The order of the low levels of BeH₂⁴⁺ (line, R = 1.25 bohr)

Two electrons move in the continuum around fixed nuclei: H(1), Be and H(2) lie on a line in that order, with spacing R, where R = 1.25. In atomic units Ĥ = h₁ + h₂ + 1/r₁₂, with h = −∇²/2 − 1/r_H(1) − 4/r_Be − 1/r_H(2). Energies omit the nuclear repulsion, 2·4/1.25 + 1/2.5 = 6.8. The point group is D∞h, of whose rotations about the z axis only multiples of 45° are used to sort the states. Levels are numbered 1¹Σg⁺, 2¹Σg⁺, … in each sector. How much of their order can be proved?

Bounds are rounded outwards (lower ones down, upper ones up). Gaps come from the printed numbers.

The states of h below −0.91 are counted by the eigenvalues above 1 of its Birman–Schwinger kernel. Expanding that in 1950 Sturmians, with a bound on the rest, shows that eigenvalue number 31 is at most 0.933, so there are only 30: 6×σg + 4×σu + 4×πu + 2×πg + 2×δg + δu + φu. Gaussian orbitals |i⟩ approximate those, and 3×σg + 2×πu + 2×σu + πg + δg more allow for correlation. Bounds on their residuals prove h ≥ Σ eᵢ|i⟩⟨i| − 0.91(1 − P), where P projects on all 43. These are the main ones used below, with their radius about the centre of charge, their mean inverse distance from each kind of centre (which shows where they sit) and their e:

orbital | √⟨r²⟩ | ⟨1/r_H(1)⟩ | ⟨1/r_Be⟩ | e
1σg | 0.433 | 0.80 | 4.00 | −9.603
1σu | 1.21 | 1.03 | 1.06 | −3.899
2σg | 1.42 | 0.89 | 1.12 | −3.519
1πu | 1.21 | 0.67 | 1.10 | −3.306
3σg | 1.8 | 0.75 | 0.70 | −2.205
1πg | 2.0 | 0.59 | 0.60 | −1.928
2σu | 2.5 | 0.56 | 0.63 | −1.844
1δg | 2.2 | 0.47 | 0.57 | −1.754
4σg | 2.9 | 0.44 | 0.57 | −1.675
2πu | 2.7 | 0.42 | 0.56 | −1.664

Without repulsion a configuration has its bare energy, the sum of its e. A state with an electron outside P is only known to lie above −9.603 − 0.91 = −10.513, a ceiling on every bound from these orbitals. Bazley's projection restores part of the repulsion: by Cauchy–Schwarz, 1/r₁₂ is at least the operator that is (Q r₁₂ Q)⁻¹ on a set Q of configurations and 0 elsewhere, so that replacement lowers every level. Here Q holds all 1849 products, and the true Ĥ in the same space gives upper bounds (26 s). Each gap is relative to the level's distance below the one-electron ion at −9.602.

level | leading configuration (uncertified) | its bare energy | lower | upper | gap
1¹Σg⁺ | (1σg)² 98% | −9.603 − 9.603 = −19.206 | −17.046 | −16.849 | 2.7%
1³Σu⁺ | 1σg 1σu 98% | −9.603 − 3.899 = −13.502 | −12.603 | −12.587 | 0.54%
1¹Σu⁺ | 1σg 1σu 96% | −9.603 − 3.899 = −13.502 | −12.517 | −12.484 | 1.1%
1³Σg⁺ | 1σg 2σg 98% | −9.603 − 3.519 = −13.122 | −12.338 | −12.324 | 0.51%
2¹Σg⁺ | 1σg 2σg 94% | −9.603 − 3.519 = −13.122 | −12.204 | −12.147 | 2.2%
1³Πu | 1σg 1πu 97% | −9.603 − 3.306 = −12.909 | −11.999 | −11.985 | 0.59%
1¹Πu | 1σg 1πu 94% | −9.603 − 3.306 = −12.909 | −11.913 | −11.883 | 1.3%
2³Σg⁺ | 1σg 3σg 96% | −9.603 − 2.205 = −11.808 | −11.188 | −11.174 | 0.89%
3¹Σg⁺ | 1σg 3σg 94% | −9.603 − 2.205 = −11.808 | −11.181 | −11.163 | 1.2%
1³Πg | 1σg 1πg 95% | −9.603 − 1.928 = −11.531 | −10.980 | −10.966 | 1.0%
1¹Πg | 1σg 1πg 95% | −9.603 − 1.928 = −11.531 | −10.978 | −10.964 | 1.0%
2³Σu⁺ | 1σg 2σu 90% | −9.603 − 1.844 = −11.447 | −10.934 | −10.915 | 1.4%
2¹Σu⁺ | 1σg 2σu 85% | −9.603 − 1.844 = −11.447 | −10.903 | −10.872 | 2.4%
3³Σg⁺ | 1σg 4σg 92% | −9.603 − 1.675 = −11.278 | −10.847 | −10.832 | 1.2%
1³Δg | 1σg 1δg 94% | −9.603 − 1.754 = −11.357 | −10.844 | −10.830 | 1.1%
1¹Δg | 1σg 1δg 94% | −9.603 − 1.754 = −11.357 | −10.842 | −10.828 | 1.1%
4¹Σg⁺ | 1σg 4σg 83% | −9.603 − 1.675 = −11.278 | −10.807 | −10.770 | 3.2%
2³Πu | 1σg 2πu 89% | −9.603 − 1.664 = −11.267 | −10.790 | −10.777 | 1.1%
2¹Πu | 1σg 2πu 83% | −9.603 − 1.664 = −11.267 | −10.760 | −10.738 | 1.9%

The same calculation puts every other level at −10.513 or above, so exactly 6·1 + 4·2 + 5·3 + 4·6 = 53 states lie lower, counting each level's spin and spatial degeneracy. The proved order is 1¹Σg⁺ < 1³Σu⁺ < 1¹Σu⁺ < 1³Σg⁺ < 2¹Σg⁺ < 1³Πu < 1¹Πu < {2³Σg⁺, 3¹Σg⁺} < {1³Πg, 1¹Πg} < 2³Σu⁺ < 2¹Σu⁺ < {3³Σg⁺, 1³Δg, 1¹Δg} < {4¹Σg⁺, 2³Πu} < 2¹Πu, with overlapping enclosures in braces.

Separate Temple–Lehmann bounds with correlated Gaussians narrow 1¹Σg⁺ to [−16.86062106, −16.86061510], 1³Σu⁺ to [−12.590117, −12.589997] and 1¹Σu⁺ to [−12.489616, −12.489459].

Where one configuration makes up at least half of both a triplet and a singlet of the same symmetry, the best of these enclosures test Hund's rule. The means are those of the pure configuration in each spin:

configuration | levels | ⟨r₁₂⟩ | ⟨1/r₁₂⟩ | singlet − triplet | lower level
1σg 1σu | 1³Σu⁺, 1¹Σu⁺ | 1.24, 1.16 | 0.954, 1.11 | [0.100381, 0.100658] | triplet
1σg 2σg | 1³Σg⁺, 2¹Σg⁺ | 1.40, 1.37 | 0.824, 1.03 | [0.120, 0.191] | triplet
1σg 1πu | 1³Πu, 1¹Πu | 1.22, 1.14 | 0.979, 1.15 | [0.072, 0.116] | triplet
1σg 3σg | 2³Σg⁺, 3¹Σg⁺ | 1.74, 1.73 | 0.667, 0.691 | [−0.007, 0.025] | undecided
1σg 1πg | 1³Πg, 1¹Πg | 1.94, 1.94 | 0.599, 0.605 | [−0.012, 0.016] | undecided
1σg 2σu | 2³Σu⁺, 2¹Σu⁺ | 2.31, 2.29 | 0.570, 0.642 | [0.012, 0.062] | triplet
1σg 4σg | 3³Σg⁺, 4¹Σg⁺ | 2.72, 2.71 | 0.462, 0.529 | [0.025, 0.077] | triplet
1σg 1δg | 1³Δg, 1¹Δg | 2.06, 2.06 | 0.564, 0.569 | [−0.012, 0.016] | undecided
1σg 2πu | 2³Πu, 2¹Πu | 2.52, 2.50 | 0.518, 0.575 | [0.017, 0.052] | triplet